4-state Potts model on the bcc lattice, with J₁, J₃ and J₄

The infinite bcc lattice consists of the integer points (x, y, z) with all three coordinates even or all odd, with metric R² = x² + y² + z². Each site has one of 4 colours s, and H = Σ J δ(sᵢ, sⱼ), counting each pair once, with couplings labelled by symmetry class.

class | R² | example | pairs per site
1 | 3 | (0,0,0) to (1,1,1) | 4
3 | 8 | (0,0,0) to (2,2,0) | 6
4 | 11 | (0,0,0) to (3,1,1) | 12

Bound the ground-state energy per site, E₀, for (J₁, J₃, J₄) = (6, 5, 1), (12, 6, 1), (−5, 1, 1), (2, 1, 1) and (−6, 1, 1).

With spatial averages P = ⟨δ(sᵢ, sⱼ)⟩, the energy per site is E = 4J₁P₁ + 6J₃P₃ + 12J₄P₄. An inequality that holds in every state of a small cluster can be averaged over all the cluster's symmetry images. That makes it a linear constraint on these moments in any configuration, periodic or not. Below, a, b, c, … are the values on a cluster's sites, in order, and brackets give the classes of their pairs. Each step adds a constraint that the last optimum violates, and minimizes E again. The steps were picked from a wider search, with the final certificate known.

For (6, 5, 1), E = 24P₁ + 30P₃ + 12P₄. Term by term, E ≥ 0 at the moments (P₁, P₃, P₄) = (0, 0, 0).
On the 5-site cluster a (2,0,0), b (0,2,0), c (−1,−1,1), d (1,1,1), e (0,0,2) [ad, bd, ce, de in class 1; ab, ae, be, cd in 3; ac, bc in 4], unit weights give ⟨Σ N²⟩ = 5 + 8P₁ + 8P₃ + 4P₄ ≥ 4+1+1+1, or L₁ = −1 + 4P₁ + 4P₃ + 2P₄ ≥ 0. Here N is the total weight of the sites of one colour, and 4 integers with a given sum have the least Σ N² when as equal as possible. It was −1 at the last optimum; now linear programming gives E ≥ 6 at (0, 0, 1/2).
On the centred tetrahedron a (0,0,0), b (2,2,0), c (1,1,1), d (2,0,2), e (0,2,2) [ac, bc, cd, ce in 1; ab, ad, ae, bd, be, de in 3], unit weights give ⟨Σ N²⟩ = 5 + 8P₁ + 12P₃ ≥ 4+1+1+1, or L₂ = −1 + 4P₁ + 6P₃ ≥ 0. It was −1, but (1/4, 0, 0) still reaches 6.
On a (1,−1,−1), b (−2,0,0), c (0,2,0), d (1,1,1), e (0,0,2) [cd, de in 1; ad, bc, be, ce in 3; ab, ac, ae, bd in 4], unit weights give ⟨Σ N²⟩ = 5 + 4P₁ + 8P₃ + 8P₄ ≥ 4+1+1+1, or L₃ = −1 + 2P₁ + 4P₃ + 4P₄ ≥ 0. It was −1/2; now E ≥ 33/5 at (1/10, 1/10, 1/10).
On the octahedron a (1,1,−1), b (2,0,0), c (0,2,0), d (1,−1,1), e (−1,1,1), f (0,0,2) [ab, ac, bd, ce, df, ef in 1; ad, ae, bc, bf, cf, de in 3; af, be, cd in 4], unit weights give ⟨Σ N²⟩ = 6 + 12P₁ + 12P₃ + 6P₄ ≥ 4+4+1+1, or L₄ = −2 + 6P₁ + 6P₃ + 3P₄ ≥ 0. It was −1/2; now E ≥ 8 at (1/4, 0, 1/6).
On a (0,0,0), b (2,2,0), c (1,−1,1), d (−1,1,1), e (2,0,2), f (0,2,2) [ac, ad, ce, df in 1; ab, ae, af, be, bf, cd, ef in 3; bc, bd, cf, de in 4], unit weights give ⟨Σ N²⟩ = 6 + 8P₁ + 14P₃ + 8P₄ ≥ 4+4+1+1, or L₅ = −2 + 4P₁ + 7P₃ + 4P₄ ≥ 0. It was −1/3; now E ≥ 42/5 at (3/20, 1/15, 7/30).
On a (1,1,−1), b (0,0,0), c (2,2,0), d (1,−1,1), e (−1,1,1), f (2,0,2), g (0,2,2) [ab, ac, bd, be, df, eg in 1; ad, ae, bc, bf, bg, cf, cg, de, fg in 3; af, ag, cd, ce, dg, ef in 4], unit weights give ⟨Σ N²⟩ = 7 + 12P₁ + 18P₃ + 12P₄ ≥ 4+4+4+1, or L₆ = −1 + 2P₁ + 3P₃ + 2P₄ ≥ 0. It was −1/30; now E ≥ 17/2 at (1/8, 1/12, 1/4).
The certificate is E − 17/2 = (3/2)L₂ + 2L₄ + 3L₆, in which no term is negative. From above, a search of periodic cells suggests colour 1 at (0,0,0), (−1,1,1), (3,1,1), (−2,0,4), (0,0,4), (2,0,4); colour 2 at (2,0,−2), (−2,0,0), (2,0,0), (2,0,2), (−1,1,3), (0,0,6); colour 3 at (−2,0,−2), (1,1,−1), (3,1,−1), (0,0,2), (4,0,2), (3,1,3); otherwise colour 4, with periods (0,2,0), (7,1,1), (1,1,7) (24-site cell). Per cell 8 of 96, 16 of 144 and 80 of 288 pairs are alike, and the moments are (1/12, 1/9, 5/18), so 17/2 ≤ E₀ ≤ 26/3. The gap, 3·(1/18) = 1/6, comes from L₆ = 1/18. The search did not close it.
Relative to the ordering energy (a uniformly random configuration’s energy minus this one’s), 33/2 − 26/3 = 47/6, the gap went 111%, 34%, 34%, 26%, 8.5%, 3.4%, 2.1%, and dropping one constraint widens it to 8.5% (L₂), 8.5% (L₄) or 3.4% (L₆). The simpler choice of colour 1 where 3x − z ≡ 0 mod 8; colour 2 for 2; colour 3 for 4; otherwise colour 4 (4-site cell) has moments (0, 1/6, 1/3), so the certificate's nonzero term is L₆ = 1/6, and it lies 3·(1/6) = 1/2 above the lower bound.

For (12, 6, 1), E = 48P₁ + 36P₃ + 12P₄. With L₁ to L₆, E ≥ 10 at (0, 1/6, 1/3).
The certificate is E − 10 = 2L₂ + 4L₄ + 16P₁. Take colour 1 where 3x − z ≡ 0 mod 8; colour 2 for 2; colour 3 for 4; otherwise colour 4 (4-site cell). Per cell 0 of 16, 4 of 24 and 16 of 48 pairs are alike, which matches the optimum, so E₀ = 10.
Relative to the ordering energy, 24 − 10 = 14, dropping one constraint reopens the gap to 14% (L₂) or 7.1% (L₄). For general couplings the multipliers are J₃ − 4J₄ on L₂, 4J₄ on L₄ and 4J₁ − 4J₃ − 8J₄ on P₁. Varying J₃ alone, the proof holds for 4 ≤ J₃ ≤ 10. Below 4 the structure is beaten by colour 1 at (0,0,0); colour 2 at (0,0,2); colour 3 at (1,1,1); otherwise colour 4, with periods (0,2,0), (2,0,2), (2,0,−2) (4-site cell), with moments (0, 1/3, 0). Above 10 it is beaten by colour 1 at (0,0,0), (−1,1,1), (3,1,1), (−2,0,4), (0,0,4), (2,0,4); colour 2 at (2,0,−2), (−2,0,0), (2,0,0), (2,0,2), (−1,1,3), (0,0,6); colour 3 at (−2,0,−2), (1,1,−1), (3,1,−1), (0,0,2), (4,0,2), (3,1,3); otherwise colour 4, with periods (0,2,0), (7,1,1), (1,1,7) (24-site cell), with moments (1/12, 1/9, 5/18).

For (−5, 1, 1), E = −20P₁ + 6P₃ + 12P₄. With L₁ to L₆, E ≥ −20 at (1, 0, 0).
On (0,0,0), (2,2,0), (1,1,1) [ac, bc in 1; ab in 3], weights 1, 1, −1 give ⟨Σ N²⟩ = 3 − 4P₁ + 2P₃ ≥ 1, or L₇ = 1 − 2P₁ + P₃ ≥ 0. It was −1; now E ≥ −14 at (1, 1, 0).
On (−2,0,0), (0,2,0), (1,1,1) [bc in 1; ab in 3; ac in 4], weights 1, −1, 1 give ⟨Σ N²⟩ = 3 − 2P₁ − 2P₃ + 2P₄ ≥ 1, or L₈ = 1 − P₁ − P₃ + P₄ ≥ 0. It was −1; now E ≥ −34/3 at (2/3, 1/3, 0).
On the tetrahedron a (0,0,0), b (0,2,0), c (1,1,1), d (3,1,1) [ac, bc in 1; ab, cd in a further class 2, with R² = 4; ad, bd in 4], weights 1, 1, −1, 1 give ⟨Σ N²⟩ = 4 − 4P₁ + 4P₄ ≥ 1+1, or L₉ = 1 − 2P₁ + 2P₄ ≥ 0. It was −1/3; now E ≥ −10 at (1/2, 0, 0).
On the tetrahedron a (2,0,0), b (0,2,0), c (1,1,1), d (0,0,2) [ac, bc, cd in 1; ab, ad, bd in 3], weights 1, 1, −1, 1 give ⟨Σ N²⟩ = 4 − 6P₁ + 6P₃ ≥ 1+1, or L₁₀ = 1 − 3P₁ + 3P₃ ≥ 0. It was −1/2; now E ≥ −28/3 at (2/3, 1/3, 1/6).
On the sites of L₂, weights 1, 1, −2, 1, 1 give ⟨Σ N²⟩ = 8 − 16P₁ + 12P₃ ≥ 1+1, or L₁₁ = 3 − 8P₁ + 6P₃ ≥ 0. It was −1/3; now E ≥ −9 at (3/4, 1/2, 1/4).
On (0,0,0), (4,0,0) [in a further class 6, with R² = 16], unit weights give ⟨Σ N²⟩ = 2 + 2P₆ ≥ 1+1, or P₆ ≥ 0. On a (0,0,0), b (1,1,1), c (3,1,1), d (0,2,2) [ab, bd in 1; bc in 2; ad in 3; ac, cd in 4], weights 1, −1, 1, 1 give ⟨Σ N²⟩ = 4 − 4P₁ + 2P₃ + 4P₄ − 2P₂ ≥ 1+1, or 1 − 2P₁ + P₃ + 2P₄ − P₂ ≥ 0. On a (1,1,−1), b (0,0,0), c (2,0,0), d (0,2,0), e (2,2,0), f (1,1,1), g (1,1,3) [ab, ac, ad, ae, bf, cf, df, ef in 1; af, bc, bd, ce, de, fg in 2; be, cd in 3; bg, cg, dg, eg in 4; ag in 6], weights −1, 1, 1, 1, 1, −2, 1 give ⟨Σ N²⟩ = 10 − 24P₁ + 4P₃ + 8P₄ + 8P₂ − 2P₆ ≥ 1+1, or 4 − 12P₁ + 2P₃ + 4P₄ + 4P₂ − P₆ ≥ 0. Adding these three with weights 1, 4 and 1 cancels P₂ and P₆ and leaves 8 − 20P₁ + 6P₃ + 12P₄ ≥ 0, or L₁₂ = 4 − 10P₁ + 3P₃ + 6P₄ ≥ 0. It was −1/2; now E ≥ −8 at (11/14, 4/7, 5/14).
The certificate is E + 8 = 2L₁₂. Take colour 1 at (0,0,0), (0,0,2), (0,2,2); colour 2 at (0,2,0), (0,0,4), (2,0,4); colour 3 at (2,0,0), (2,2,0), (0,2,4); otherwise colour 4, with periods (1,1,1), (4,0,−4), (0,4,−4) (12-site cell). Per cell 24 of 48, 12 of 72 and 12 of 144 pairs are alike, and the moments are (1/2, 1/6, 1/12), so E₀ = −8.
Relative to the ordering energy, −1/2 + 8 = 15/2, the gap went 160%, 80%, 44%, 27%, 18%, 13%, 0, and dropping one constraint reopens it to 13% (L₁₂). The simpler choice of colour 1 where x − z ≡ 0 mod 3; colour 2 for 1; otherwise colour 3 (3-site cell) has moments (1/2, 1/6, 1/6), so the certificate's nonzero term is L₁₂ = 1/2, and it lies 2·(1/2) = 1 above the lower bound.

For (2, 1, 1), E = 8P₁ + 6P₃ + 12P₄. With L₁ to L₁₂, E ≥ 2 at (0, 1/3, 0).
The certificate is E − 2 = 2L₆ + 4P₁ + 8P₄. Take colour 1 at (0,0,0); colour 2 at (0,0,2); colour 3 at (1,1,1); otherwise colour 4, with periods (0,2,0), (2,0,2), (2,0,−2) (4-site cell). Per cell 0 of 16, 8 of 24 and 0 of 48 pairs are alike, which matches the optimum, so E₀ = 2.
As P₃ = 1/3 + (1/3)L₆ − (2/3)P₁ − (2/3)P₄, any configuration within ε of E₀ has 1/3 − (1/6)ε ≤ P₃ ≤ 1/3 + (1/6)ε.

For (−6, 1, 1), E = −24P₁ + 6P₃ + 12P₄. With L₁ to L₁₂, E ≥ −78/7 at (11/14, 4/7, 5/14).
On a (0,0,0), b (0,2,0), c (1,1,1), d (3,1,1), e (0,0,2) [ac, bc, ce in 1; ab, ae, cd in 2; be in 3; ad, bd, de in 4], weights 1, 1, −2, 1, 1 give ⟨Σ N²⟩ = 8 − 12P₁ + 2P₃ + 6P₄ ≥ 1+1, or L₁₃ = 3 − 6P₁ + P₃ + 3P₄ ≥ 0. It was −1/14; now E ≥ −11 at (3/4, 1/2, 1/3).
On (−2,0,0), (0,0,0), (2,0,0) [ab, bc in 2; ac in 6], weights 1, −1, 1 give ⟨Σ N²⟩ = 3 − 4P₂ + 2P₆ ≥ 1, or 1 − 2P₂ + P₆ ≥ 0. On a (0,0,0), b (1,1,1), c (3,1,1), d (0,2,2) [ab, bd in 1; bc in 2; ad in 3; ac, cd in 4], weights 1, −1, 1, 1 give ⟨Σ N²⟩ = 4 − 4P₁ + 2P₃ + 4P₄ − 2P₂ ≥ 1+1, or 1 − 2P₁ + P₃ + 2P₄ − P₂ ≥ 0. On a (1,1,−1), b (0,0,0), c (2,0,0), d (0,2,0), e (2,2,0), f (1,1,1), g (1,1,3) [ab, ac, ad, ae, bf, cf, df, ef in 1; af, bc, bd, ce, de, fg in 2; be, cd in 3; bg, cg, dg, eg in 4; ag in 6], weights −1, 1, 1, 1, 1, −2, 1 give ⟨Σ N²⟩ = 10 − 24P₁ + 4P₃ + 8P₄ + 8P₂ − 2P₆ ≥ 1+1, or 4 − 12P₁ + 2P₃ + 4P₄ + 4P₂ − P₆ ≥ 0. Adding these three with weights 1, 2 and 1 cancels P₂ and P₆ and leaves L₁₄ = 7 − 16P₁ + 4P₃ + 8P₄ ≥ 0. It was −1/3; now E ≥ −21/2 at (13/16, 5/8, 7/16).
The certificate is E + 21/2 = (3/2)L₁₄. Take colour 1 at (0,0,0), (0,2,0), (0,0,2), (0,2,2); colour 2 at (4,2,0), (0,4,0), (0,4,2), (2,0,4); colour 3 at (2,2,0), (2,4,0), (0,0,4), (0,2,4); otherwise colour 4, with periods (1,1,1), (3,−5,3), (−5,3,3) (16-site cell). Per cell 36 of 64, 24 of 96 and 28 of 192 pairs are alike, and the moments are (9/16, 1/4, 7/48), so −21/2 ≤ E₀ ≤ −41/4. The gap, (3/2)·(1/6) = 1/4, comes from L₁₄ = 1/6. The search did not close it.
Relative to the ordering energy, −3/2 + 41/4 = 35/4, the gap went 10%, 8.6%, 2.9%, and dropping one constraint widens it to 8.6% (L₁₄). The simpler choice of colour 1 at (0,0,0), (0,0,2), (0,2,2); colour 2 at (0,2,0), (0,0,4), (2,0,4); colour 3 at (2,0,0), (2,2,0), (0,2,4); otherwise colour 4, with periods (1,1,1), (4,0,−4), (0,4,−4) (12-site cell) has moments (1/2, 1/6, 1/12), so the certificate's nonzero term is L₁₄ = 1/3, and it lies (3/2)·(1/3) = 1/2 above the lower bound.

The searches whose results were kept took 7 s.